Extended Bose–Hubbard model on the edge-centred diamond lattice at filling 1

Each site of the infinite edge-centred diamond lattice (a B site divides each bond of a diamond lattice of A sites) holds any number of bosons, n = b†b. An A site (1/3 of all) has 4 neighbours, and a B site has 2 neighbours.
H = −Σ_⟨ij⟩ K_ij + (2/3) Σ_⟨ij⟩ n_i n_j + Σ u_i, with K_ij = b_i†b_j + h.c. and u = (5/2)n(n − 1).
Bound e, the lowest energy per site at mean density ⟨n⟩ = 1.

Bounds and percentage ranges are rounded outwards (lower ends down, upper ends up). Gaps and other percentages come from the printed numbers.

Anderson's bound writes H as a sum of overlapping cluster Hamiltonians h, each at least its lowest level. A chemical potential handles the density: replacing u by v = u − 3n shifts e by −3. Each h conserves N = Σ n, so small N can be diagonalized (levels at or near the minimum are rounded down, to certified floors). For the tail of large N, h is bounded by a sum of one-site floors, since ±K_ij ≤ n_i + n_j, and n_i n_j ≥ 0.
A bond, from A to B, has h = −K₁₂ + (2/3)n₁n₂ + ¼v₁ + ½v₂. On |0, 2⟩, |1, 1⟩, |2, 0⟩ it is [−1/2, −√2, 0; −√2, −19/12, −√2; 0, −√2, −1/4]. For N = 0…5 the lowest levels are 0, −2.193, −3.0705, −2.803, −1.413, 1.092. For whole n the floor is 0.625n² − 2.375n ≥ 2n − 7.5 on A and 1.25n² − 3.75n ≥ 2n − 6.5 on B, so h ≥ 2N − 14, which is at least −2 from N = 6 on. So e ≥ 3 + 4/3 × (−3.0705) ≥ −1.094.

For the star of bonds around an A site, let h be u − 2.35n at the centre, plus the mean of 2u − 4.7n − 4K + (8/3)n n_centre over its 4 neighbours. For N = 0…8 the lowest levels are 0, −3.847, −6.057, −7.544, −8.468, −8.7896, −8.378, −7.288, −5.586, and none is below −3.263 from there to N = 12. For whole n the floor is 2.5n² − 8.85n ≥ 3n − 13.7 on the centre and 1.25n² − 3.425n ≥ 3n − 8.025 on each of 4 tips, so h ≥ 3N − 45.8, which is at least −6.8 from N = 13 on. The stars add up to H with u replaced by u − 2.35n, so e ≥ 2.35 + 1/3 × (−8.7896) ≥ −0.580.

Trial states bound e from above. The best Gutzwiller product of one-site states that was found has probabilities P(0), P(1), … ≈ 0.247, 0.545, 0.188, 0.019, 0.001, <0.001, … with |⟨b⟩| = 0.93 on A, and 0.174, 0.652, 0.165, 0.009, <0.001, … with |⟨b⟩| = 0.87 on B. From its unrounded amplitudes, on-site energy 1.0564, neighbours' interaction 0.8803 and hopping −2.1566 give e ≤ −0.219. Products of clusters of 2 and 1 sites, holding 1/4 of the bonds, give −0.258. Those of 4 sites, holding 9/16 of the bonds, give −0.312.

In the table, a cluster's bonds first have equal weights within a class, each with its share of its ends. Then each u, n, K_ij and n_i n_j gets its own weight. The chemical potential is optimized for every entry. Sectors up to the listed N (lower for a row's smaller clusters) are certified one by one, on symmetric states, which hold the lowest level by Perron–Frobenius. A double star is a bond and every bond that touches it. An asterisk means that the tail's floor is reached, so a higher N could do better. Gaps from the reweighted bounds to −0.312 are relative to T = 2.18, the size of the hopping energy in the cluster product.
clusters | sites | N ≤ | states in the largest sector | e ≥ (equal) | e ≥ (reweighted) | gap | seconds
bonds | 2 | 24 | 25 | −1.092 | −1.092 | 36% | 0.1
stars | 5, 3 | 15 | 295 | −0.634 | −0.580 | 12% | 0.7
double stars | 6 | 22 | 17786 | −0.561 | −0.520* | 9.5% | 9

For the double stars, leaving the weights of n, of u or of the bonds unoptimized gives −0.522, −0.546 or −0.547. With all weights free, also making equivalent sites agree on every P(n) up to n = 4 gives −0.519. Thus −0.519 ≤ e ≤ −0.312, and the Gutzwiller bound is too high by 4.2% to 14% of T.

With the hopping scaled by s, using reweighted stars:
s | e ≥ | Gutzwiller e ≤ | its largest |⟨b⟩|
1/4 | 0.783 | 0.889 | 0
1/2 | 0.449 | 0.698 | 0.77
3/4 | −0.028 | 0.287 | 0.87
5/4 | −1.171 | −0.782 | 0.98
3/2 | −1.790 | −1.380 | 1.01
2 | −3.087 | −2.638 | 1.06
As e is concave in s, the true hopping energy at s = 1 is at least (−3.087 + 0.312)/1 = −2.775 and at most (−0.312 − 0.449)/0.5 = −1.522.